Order of two Bloch levels at M in a hexagonal lattice with space group P3̄1c

A particle in the infinite continuum has H = −∇² + V, with

V = −0.5 C₁ + 0.2 C₂
C₁ = [sin x − sin y − sin(x − y)] sin z
C₂ = cos(2x − y − 2z) + cos(x − 2y + 2z) + cos(x + y + 2z)

The coordinates are the phases bᵢ·r of the cell's reciprocal basis, so ∇² = ∂x² + ∂x∂y + ∂y² + 0.25∂z², with energies in units of ħ²b₁²/2m. Reciprocal vectors G = (h, j, l) have integer entries, and |G|² = h² + hj + j² + 0.25l².

At Bloch vector k = (1/2, 0, 0), sector A is odd under (x, y, z) → (−x, −x + y, z + π) and (−x, −y, −z). Sector B is even under (−x, −x + y, z + π) and (−x, −y, −z). Bound their lowest levels, E_A and E_B, and Δ = E_B − E_A.

Bounds are rounded outwards (lower ones down, upper ones up). Percentages and bounds on Δ come from the printed numbers.

Term by term V ≥ −(0.5×3 + 0.2×3) = −2.1, and subdividing the cell proves V ≥ v = −1.9.

Sector A has symmetrized waves of kinetic energy 0.25, 0.5, 1, …, of which 20 are needed.

function | kinetic energy t | mean square
f₁ = sin(x/2) | 0.25 | 1/2
f₂ = cos(x/2) sin z | 0.5 | 1/4
f₃ = sin(x/2 − y + z) | 1 | 1/2
f₄ = sin(x/2 − y − z) | 1 | 1/2
f₅ = sin(x/2) cos 2z | 1.25 | 1/4
f₆ = sin(3x/2 − y) + sin(x/2 + y) | 1.75 | 1
f₇ = sin(3x/2 − y + z) − sin(x/2 + y − z) | 2 | 1
f₈ = sin(3x/2 − y − z) − sin(x/2 + y + z) | 2 | 1
f₉ = sin(3x/2) | 2.25 | 1/2
f₁₀ = cos(3x/2) sin z | 2.5 | 1/4
f₁₁ = sin(3x/2 − y + 2z) + sin(x/2 + y − 2z) | 2.75 | 1
f₁₂ = sin(3x/2 − y − 2z) + sin(x/2 + y + 2z) | 2.75 | 1
f₁₃ = sin(3x/2) cos 2z | 3.25 | 1/4
f₁₄ = sin(3x/2 − 2y + z) + sin(x/2 − 2y + z) | 3.5 | 1
f₁₅ = sin(3x/2 − y − 3z) − sin(x/2 + y + 3z) | 4 | 1
f₁₆ = sin(3x/2 − 2y + 2z) − sin(x/2 − 2y + 2z) | 4.25 | 1
f₁₇ = sin(5x/2 − y − z) − sin(3x/2 + y + z) | 5 | 1
f₁₈ = sin(3x/2 − 2y + 3z) + sin(x/2 − 2y + 3z) | 5.5 | 1
f₁₉ = sin(5x/2 − y − 2z) + sin(3x/2 + y + 2z) | 5.75 | 1
f₂₀ = sin(5x/2 − y − 3z) − sin(3x/2 + y + 3z) | 7 | 1

C₁f₁ = (1/2) f₂ − (1/2) f₃ + (1/2) f₄ + (1/4) f₇ − (1/4) f₈ − (1/2) f₁₀
C₂f₁ = −(1/2) f₁₂ + (1/2) f₁₆ + (1/2) f₁₉
Vf₁ = −0.25 f₂ + 0.25 f₃ − 0.25 f₄ − 0.125 f₇ + 0.125 f₈ + 0.25 f₁₀ − 0.1 f₁₂ + 0.1 f₁₆ + 0.1 f₁₉
C₁f₂ = (1/4) f₁ − (1/4) f₅ − (1/4) f₆ + (1/4) f₉ + (1/8) f₁₁ + (1/8) f₁₂ − (1/4) f₁₃
C₂f₂ = (1/4) f₈ − (1/4) f₁₄ − (1/4) f₁₅ + (1/4) f₁₇ + (1/4) f₁₈ − (1/4) f₂₀
Vf₂ = −0.125 f₁ + 0.125 f₅ + 0.125 f₆ + 0.05 f₈ − 0.125 f₉ − 0.0625 f₁₁ − 0.0625 f₁₂ + 0.125 f₁₃ − 0.05 f₁₄ − 0.05 f₁₅ + 0.05 f₁₇ + 0.05 f₁₈ − 0.05 f₂₀

So f₁ has energy θ = 0.25, and squared couplings (after normalization) w₂ = 0.25²/2 = 0.03125, w₃ = 0.25² = 0.0625, w₄ = 0.25² = 0.0625, w₇ = 0.125²×2 = 0.03125, w₈ = 0.125²×2 = 0.03125, w₁₀ = 0.25²/2 = 0.03125, w₁₂ = 0.1²×2 = 0.02, w₁₆ = 0.1²×2 = 0.02 and w₁₉ = 0.1²×2 = 0.02. Orthogonal to f₁ and f₂, H ≥ t + v ≥ 1 − 1.9 = −0.9. So E = −1.02 is a lower bound if the Schur complement of H − E on f₁ and f₂ is nonnegative. Each other function lowers that by at most the product of its couplings over t + v − E, which leaves 1/2 × [[a, b], [b, c]], with
a = 1.27 − 0.125/0.12 − 0.0625/1.12 − 0.03125/1.62 − 0.02/1.87 − 0.02/3.37 − 0.02/4.87 ≥ 0.132
c = 0.76 − 0.0078125/0.37 − 0.03125/0.87 − 0.005/1.12 − 0.015625/1.37 − 0.015625/1.87 − 0.0078125/2.37 − 0.005/2.62 − 0.005/3.12 − 0.005/4.12 − 0.005/4.62 − 0.005/6.12 ≥ 0.668
|b| = |−0.125 − 0.0125/1.12 − 0.0125/1.87| ≤ 0.143
As a > 0 and ac ≥ b², E_A ≥ −1.02. From above, f₁ + u f₂ has energy (0.25 − 0.25 u + 0.25 u²)/(1 + 0.5 u²), and u = 0.73 gives E_A ≤ 0.16.

Sector B starts at t = 0.25, 0.5, 0.75, …, of which 21 are needed.

function | t | mean square
g₁ = cos(x/2) | 0.25 | 1/2
g₂ = sin(x/2) sin z | 0.5 | 1/4
g₃ = cos(x/2 − y) | 0.75 | 1/2
g₄ = cos(x/2) cos 2z | 1.25 | 1/4
g₅ = cos(3x/2 − y) + cos(x/2 + y) | 1.75 | 1
g₆ = cos(x/2 − y + 2z) | 1.75 | 1/2
g₇ = cos(x/2 − y − 2z) | 1.75 | 1/2
g₈ = cos(3x/2 − y + z) − cos(x/2 + y − z) | 2 | 1
g₉ = cos(3x/2 − y − z) − cos(x/2 + y + z) | 2 | 1
g₁₀ = cos(3x/2) | 2.25 | 1/2
g₁₁ = sin(3x/2) sin z | 2.5 | 1/4
g₁₂ = cos(3x/2 − y + 2z) + cos(x/2 + y − 2z) | 2.75 | 1
g₁₃ = cos(3x/2 − y − 2z) + cos(x/2 + y + 2z) | 2.75 | 1
g₁₄ = cos(3x/2) cos 2z | 3.25 | 1/4
g₁₅ = cos(3x/2 − 2y + z) − cos(x/2 − 2y + z) | 3.5 | 1
g₁₆ = cos(3x/2 − y − 3z) − cos(x/2 + y + 3z) | 4 | 1
g₁₇ = cos(3x/2 − 2y + 2z) + cos(x/2 − 2y + 2z) | 4.25 | 1
g₁₈ = cos(5x/2 − y − z) − cos(3x/2 + y + z) | 5 | 1
g₁₉ = cos(3x/2 − 2y + 3z) − cos(x/2 − 2y + 3z) | 5.5 | 1
g₂₀ = cos(5x/2 − y − 2z) + cos(3x/2 + y + 2z) | 5.75 | 1
g₂₁ = cos(5x/2 − y − 3z) − cos(3x/2 + y + 3z) | 7 | 1

C₁g₁ = (1/2) g₂ + (1/4) g₈ − (1/4) g₉ + (1/2) g₁₁
C₂g₁ = (1/2) g₁₃ + (1/2) g₁₇ + (1/2) g₂₀
Vg₁ = −0.25 g₂ − 0.125 g₈ + 0.125 g₉ − 0.25 g₁₁ + 0.1 g₁₃ + 0.1 g₁₇ + 0.1 g₂₀
C₁g₂ = (1/4) g₁ − (1/2) g₃ − (1/4) g₄ + (1/4) g₅ + (1/4) g₆ + (1/4) g₇ − (1/4) g₁₀ − (1/8) g₁₂ − (1/8) g₁₃ + (1/4) g₁₄
C₂g₂ = (1/4) g₉ + (1/4) g₁₅ − (1/4) g₁₆ − (1/4) g₁₈ − (1/4) g₁₉ + (1/4) g₂₁
Vg₂ = −0.125 g₁ + 0.25 g₃ + 0.125 g₄ − 0.125 g₅ − 0.125 g₆ − 0.125 g₇ + 0.05 g₉ + 0.125 g₁₀ + 0.0625 g₁₂ + 0.0625 g₁₃ − 0.125 g₁₄ + 0.05 g₁₅ − 0.05 g₁₆ − 0.05 g₁₈ − 0.05 g₁₉ + 0.05 g₂₁

Here θ = 0.25, and w₂ = 0.25²/2 = 0.03125, w₈ = 0.125²×2 = 0.03125, w₉ = 0.125²×2 = 0.03125, w₁₁ = 0.25²/2 = 0.03125, w₁₃ = 0.1²×2 = 0.02, w₁₇ = 0.1²×2 = 0.02 and w₂₀ = 0.1²×2 = 0.02. Keeping g₁ and g₂, with E = −1.24 below 0.75 − 1.9:
a = 1.49 − 0.0625/1.34 − 0.03125/1.84 − 0.02/2.09 − 0.02/3.59 − 0.02/5.09 ≥ 1.407
c = 0.87 − 0.0625/0.09 − 0.0078125/0.59 − 0.0625/1.09 − 0.005/1.34 − 0.015625/1.59 − 0.015625/2.09 − 0.0078125/2.59 − 0.005/2.84 − 0.005/3.34 − 0.005/4.34 − 0.005/4.84 − 0.005/6.34 ≥ 0.074
|b| = |−0.125 − 0.0125/1.34 − 0.0125/2.09| ≤ 0.141
As a > 0 and ac ≥ b², E_B ≥ −1.24. From above, g₁ + u g₂ has energy (0.25 − 0.25 u + 0.25 u²)/(1 + 0.5 u²), and u = 0.73 gives E_B ≤ 0.16.

So far −1.4 ≤ Δ ≤ 1.18, which leaves the order open. Now let P project on a sector's n functions of least kinetic energy, listed above or not. Ritz's upper bound ignores the rest. Schur's lower bound keeps the couplings to them, but lowers V to −1.9 among them. Aronszajn's lowers W = V + 1.9 ≥ 0 to WP(PWP)⁻¹PW, and also bounds the second level, which Temple's inequality needs.

sector | n | Ritz (upper) | Schur | Aronszajn | Temple | (upper − best lower)/splitting | time
A | 1 | 0.25 | −1.43 | −1.41 | no bound | 5738% | 5 ms
A | 4 | 0.05 | −0.73 | −0.67 | no bound | 2489% | 3 ms
A | 9 | −0.02 | −0.20 | −0.17 | −0.48 | 519% | 6 ms
A | 21 | −0.080 | −0.112 | −0.109 | −0.253 | 100% | 6 ms
A | 49 | −0.0992 | −0.1010 | −0.1009 | −0.1183 | 5.9% | 11 ms
A | 112 | −0.100575 | −0.100600 | −0.100599 | −0.101093 | 0.083% | 36 ms
A | 244 | −0.10059645 | −0.10059659 | −0.10059658 | −0.10060100 | 0.00045% | 0.2 s
B | 1 | 0.25 | −1.42 | −1.41 | no bound | 5738% | 5 ms
B | 3 | 0.10 | −0.68 | −0.66 | no bound | 2627% | 3 ms
B | 7 | 0.06 | −0.35 | −0.27 | −9.41 | 1141% | 3 ms
B | 16 | −0.041 | −0.094 | −0.088 | −0.403 | 162% | 5 ms
B | 38 | −0.0677 | −0.0729 | −0.0727 | −0.1375 | 17% | 10 ms
B | 90 | −0.071580 | −0.071682 | −0.071680 | −0.074335 | 0.35% | 27 ms
B | 200 | −0.07166730 | −0.07166808 | −0.07166808 | −0.07170449 | 0.0027% | 0.1 s

Hence 0.02892837 ≤ Δ ≤ 0.02892928, and A is lower. Among all the levels at this k (uncertified), E_A is band 1 and E_B is band 2.

First-order perturbation theory gives Δ = 0, missing the splitting. Second order gives 0.25 − 0.03125/0.25 − 0.125/0.75 − 0.0625/1.75 − 0.03125/2.25 − 0.02/2.5 − 0.02/4 − 0.02/5.5 ≈ −0.1079 for A, which is provably too low, by about 25% of |Δ|. For B it gives 0.25 − 0.03125/0.25 − 0.0625/1.75 − 0.03125/2.25 − 0.02/2.5 − 0.02/4 − 0.02/5.5 ≈ 0.0588, which is provably too high, by about 451% of |Δ|.

Against E_B ≈ −0.072, at n = 7 the Ritz value, 0.057, is 0.129 too high and the Schur bound, −0.342, is 0.270 too low. The omitted part of the state has mean kinetic energy 2.5 and mean potential −0.5 (uncertified), where the bound assumes −1.9. Giving every omitted function the least of their kinetic energies, 2, makes the Schur bound −0.477, which multiplies its error by 1.5. Using the floor −2.1 instead makes the Schur bound −0.444, which multiplies its error by 1.4.